11 + 8 unequal charges on the sphere S² with the logarithmic repulsion −ln r

19 classical particles lie on the unit sphere in ℝ³: 11 of kind A with charge q = 1 and 8 of kind B with charge q = 2. A pair at chord distance r has the energy qq′ times −ln r. Enclose the lowest total energy E₀.

Bounds are rounded outwards (lower ones down, upper ones up). Unless stated otherwise, gaps come from the printed bounds.

With t = x·y = 1 − r²/2, two unit charges have f(t) = −½ ln(2 − 2t). The zonal polynomials of S² are P₁ = t, P₂ = (3t² − 1)/2, P₃ = (5t³ − 3t)/2, P₄ = (35t⁴ − 30t² + 3)/8, … By the addition theorem, Σ_ij z_i z_j P_k(t_ij) ≥ 0 for any weights z.

First take z = q. Then any h = Σ c_k P_k ≤ f with c₁, c₂, … ≥ 0 gives E₀ ≥ [729c₀ − 43h(1)]/2, as Σq = 27 and Σq² = 43. That is the Delsarte–Yudin problem for M = 729/43 ≈ 16.953 equal particles. If their low multipoles vanished, a particle's partners would have Σ t^j = M⟨t^j⟩ − 1, with the uniform average ⟨t^j⟩, that is −1, 4.6512, −1, 2.3907, −1, 1.4219, … The best h of degree m touches f at the nodes t of their Gauss or Radau rule, with weights w, and proves 21.5 Σ w f. The table uses the unrounded t and w.
m | t (w) | f(t) | lower bound
1 | −0.063 (15.95) | −0.3770 | −129.4
2 | −1 (3.93), 0.244 (12.02) | −0.6931, −0.2066 | −112.1
3 | −0.614 (7.76), 0.459 (8.19) | −0.5858, −0.03913 | −104.65
4 | −1 (1.67), −0.366 (7.82), 0.547 (6.46) | −0.6931, −0.5025, 0.04904 | −102.58
5 | −0.815 (3.89), −0.156 (6.65), 0.594 (5.41) | −0.6446, −0.4190, 0.1036 | −101.848
6 | −1 (0.52), −0.744 (3.89), −0.118 (6.27), 0.599 (5.27) | −0.6931, −0.6247, −0.4025, 0.1102 | −101.792

A single h touches f at the same t for all pairs, whatever their charges. Instead give pairs of the kinds a and b their own h_ab = c_ab + Σ G_k[a, b] P_k ≤ f. If the matrices G_k are positive semidefinite, each multipole term T_k = ½ Σ_ij q_i q_j G_k[a_i, a_j] P_k(t_ij) is nonnegative, and E is a constant plus Σ_pairs qq′(f − h_ab) + Σ T_k. A certificate of degree 4, checked in interval arithmetic, is
h_AA = −0.23055 + 0.6614 P₁ + 0.2815 P₂ + 0.1314 P₃ + 0.0485 P₄
h_AB = −0.23371 + 0.6437 P₁ + 0.2592 P₂ + 0.1076 P₃ + 0.0325 P₄
h_BB = −0.23875 + 0.6265 P₁ + 0.2388 P₂ + 0.0885 P₃ + 0.0218 P₄
The G_k pass an exact positivity test, with determinants 1.7×10⁻⁵, 3.8×10⁻⁵, 5.1×10⁻⁵, 1.1×10⁻⁶. The constant is qq′c_ab for each pair, less ½q² Σ_k G_k[a, a] for each particle:
E₀ ≥ 55 × (−0.23055) + 176 × (−0.23371) + 112 × (−0.23875) − 5.5 × 1.1228 − 16 × 0.9756 = −102.33821.

Semidefinite programs give the best certificates. The middle columns are the dual optimum's nearest shell with at least 0.05 partners, as t (partners), and are uncertified.
degree | A around A | A around B | B around B | lower bound | seconds
1 | −0.015 (10) | −0.055 (11) | −0.098 (7) | −129.3 | 0.05
2 | 0.312 (8.12) | 0.254 (7.84) | 0.192 (5.54) | −112.0 | 0.07
4 | 0.648 (4.84) | 0.556 (3.66) | 0.459 (3.53) | −102.33 | 0.1
5 | 0.718 (3.59) | 0.603 (3.2) | 0.483 (3.14) | −101.488 | 0.1
7 | 0.745 (2.49) | 0.623 (3.58) | 0.477 (2.71) | −101.2936 | 0.2
12 | 0.743 (2.37) | 0.628 (3.57) | 0.497 (2.4) | −101.2462 | 0.4
20 | 0.745 (2.08) | 0.628 (3.88) | 0.496 (2.16) | −101.2458 | 0.8

The best of 800 numerical descents (point group Cs) has its nearest pairs in these ranges (up to four in a row).
pairs | t (partners) | energy of all such pairs
A around A | 0.76 to 0.72 (2.55), 0.26 to 0.15 (2.36), −0.15 to −0.26 (0.91), −0.43 to −0.54 (1.45) | −14.77218
A around B | 0.66 to 0.58 (3.38), 0.14 to −0.16 (3.63), −0.31 to −0.39 (1.75), −0.47 (0.25) | −48.15642
B around B | 0.53 to 0.42 (2.5), −0.06 to −0.13 (1.5), −0.25 (0.25), −0.37 (0.5) | −38.28988
So −101.2458 ≤ E₀ ≤ −101.2184. Relative to the correlation energy (the 34.97 saved over random positions), the gap is 1.6% with a single h of degree 6, and with matrices 80% at degree 1, 31% at 2, 3.2% at 4, 0.77% at 5, 0.22% at 7, 0.079% at 12 and 0.078% at 20.

From unrounded values, the last gap comes from f − h on AB pairs (21%), f − h on BB pairs (12%), T₆ (11%), T₇ (10%) and other terms, each no larger (46% in all). In the degree-20 certificate, the top eigenvectors of G₁, G₂, …, times the charges, weight a B 1.92, 1.77, 1.54, 1.22, 0.82, 0.28 times as much as an A, against the charge ratio 2.